15 + 4 + 4 unequal charges on the sphere S² with the Coulomb repulsion 1/r

23 classical particles lie on the unit sphere in ℝ³: 15 of kind A with charge q = 1, 4 of kind B with charge q = 6 and 4 of kind C with charge q = 10. A pair at chord distance r has the energy qq′ times 1/r. Enclose the lowest total energy E₀.

Bounds are rounded outwards (lower ones down, upper ones up). Unless stated otherwise, gaps come from the printed bounds.

With t = x·y = 1 − r²/2, two unit charges have f(t) = 1/(2 − 2t)^(1/2). The zonal polynomials of S² are P₁ = t, P₂ = (3t² − 1)/2, P₃ = (5t³ − 3t)/2, P₄ = (35t⁴ − 30t² + 3)/8, … By the addition theorem, Σ_ij z_i z_j P_k(t_ij) ≥ 0 for any weights z.

First take z = q. Then any h = Σ c_k P_k ≤ f with c₁, c₂, … ≥ 0 gives E₀ ≥ [6241c₀ − 559h(1)]/2, as Σq = 79 and Σq² = 559. That is the Delsarte–Yudin problem for M = 6241/559 ≈ 11.165 equal particles. If their low multipoles vanished, a particle's partners would have Σ t^j = M⟨t^j⟩ − 1, with the uniform average ⟨t^j⟩, that is −1, 2.7215, −1, 1.2329, −1, … The best h of degree m touches f at the nodes t of their Gauss or Radau rule, with weights w, and proves 279.5 Σ w f. The table uses the unrounded t and w.
m | t (w) | f(t) | lower bound
1 | −0.098 (10.16) | 0.6747 | 1916
2 | −1 (2.45), 0.188 (7.72) | 0.5000, 0.7846 | 2034
3 | −0.649 (4.67), 0.370 (5.49) | 0.5506, 0.8909 | 2086.7
4 | −1 (0.85), −0.481 (4.49), 0.416 (4.83) | 0.5000, 0.5811, 0.9253 | 2095.8

A single h touches f at the same t for all pairs, whatever their charges. Instead give pairs of the kinds a and b their own h_ab = c_ab + Σ G_k[a, b] P_k ≤ f. If the matrices G_k are positive semidefinite, each multipole term T_k = ½ Σ_ij q_i q_j G_k[a_i, a_j] P_k(t_ij) is nonnegative, and E is a constant plus Σ_pairs qq′(f − h_ab) + Σ T_k. A certificate of degree 3, checked in interval arithmetic, is
h_AA = 0.81949 + 0.6109 P₁ + 0.3738 P₂ + 0.2483 P₃
h_AB = 0.8249 + 0.5522 P₁ + 0.3042 P₂ + 0.1478 P₃
h_AC = 0.81919 + 0.5127 P₁ + 0.2564 P₂ + 0.1032 P₃
h_BB = 0.81633 + 0.4993 P₁ + 0.2477 P₂ + 0.0883 P₃
h_BC = 0.80582 + 0.4635 P₁ + 0.2087 P₂ + 0.0616 P₃
h_CC = 0.79372 + 0.4304 P₁ + 0.1759 P₂ + 0.043 P₃
The G_k pass an exact positivity test, with determinants 8.7×10⁻⁹, 8.6×10⁻¹⁰, 1.4×10⁻⁹. The constant is qq′c_ab for each pair, less ½q² Σ_k G_k[a, a] for each particle:
E₀ ≥ 105 × 0.81949 + 360 × 0.8249 + 600 × 0.81919 + 216 × 0.81633 + 960 × 0.80582 + 600 × 0.79372 − 7.5 × 1.233 − 72 × 0.8353 − 200 × 0.6493 = 2101.42183.

Semidefinite programs give the best certificates. The middle columns are the dual optimum's nearest shell with at least 0.05 partners, as t (partners), and are uncertified.
degree | A around A | A around B | A around C | B around B | B around C | C around C | lower bound | seconds
1 | 0.063 (14) | −0.001 (15) | −0.056 (15) | −0.07 (3) | −0.128 (4) | −0.189 (3) | 1919 | 0.1
2 | 0.414 (12.07) | 0.326 (11.19) | 0.249 (10.66) | 0.225 (2.81) | 0.138 (2.72) | 0.042 (2.67) | 2041.1 | 0.1
3 | 0.661 (9.88) | 0.548 (6.8) | 0.443 (7.04) | 0.414 (1.59) | 0.291 (2.48) | 0.156 (1.86) | 2101.5 | 0.2
5 | 0.829 (5.57) | 0.672 (2.81) | 0.524 (7.75) | 0.485 (2.55) | 0.316 (1.68) | 0.126 (2.1) | 2125.83 | 0.3
8 | 0.878 (1.75) | 0.708 (4.31) | 0.609 (6.87) | 0.458 (0.72) | 0.315 (2.74) | 0.128 (0.24) | 2132.77 | 0.6
13 | 0.876 (1.2) | 0.723 (4.17) | 0.627 (6.76) | 0.474 (0.92) | 0.335 (2.05) | −0.126 (2.23) | 2134.065 | 0.9
22 | 0.876 (1.19) | 0.723 (4.17) | 0.627 (6.75) | 0.474 (0.92) | 0.335 (2.05) | −0.127 (2.23) | 2134.065 | 2.1

The best of 800 numerical descents (point group C1) has its nearest pairs in these ranges (up to four in a row).
pairs | t (partners) | energy of all such pairs
A around A | 0.91 to 0.84 (1.47), 0.66 to −0.05 (6), −0.11 to −0.4 (3.2), −0.49 to −0.63 (0.93) | 88.759
A around B | 0.76 to 0.71 (4.25), 0.5 (0.25), 0.41 to 0.35 (0.75), 0.28 to 0.26 (1) | 305.956
A around C | 0.67 to 0.58 (5.75), 0.45 (0.25), 0.37 (0.25), 0.25 to 0.24 (0.75) | 496.496
B around B | 0.2 (0.5), 0.07 (0.5), −0.47 to −0.48 (1), −0.61 to −0.66 (1) | 136.527
B around C | 0.37 to 0.28 (2.75), 0.04 (0.25), −0.84 (0.25), −0.91 to −0.97 (0.75) | 735.979
C around C | −0.14 to −0.24 (2), −0.58 (0.5), −0.69 (0.5) | 371.103
So 2134.065 ≤ E₀ ≤ 2134.820. Relative to the correlation energy (the 706.2 saved over random positions), the gap is 5.5% with a single h of degree 4, and with matrices 31% at degree 1, 13% at 2, 4.7% at 3, 1.3% at 5, 0.29% at 8, 0.11% at 13 and 0.11% at 22.

From unrounded values, the last gap comes from f − h on AC pairs (15%), f − h on AA pairs (10%), f − h on AB pairs (9%), T₄ (8%) and other terms, each no larger (58% in all). In the degree-22 certificate, the top eigenvectors of G₁, G₂, …, times the charges, weight a C 7.69, 5.69, 3.6, 1.66, 0.08, −1.03, −1.55, −1.44 times as much as an A, against the charge ratio 10.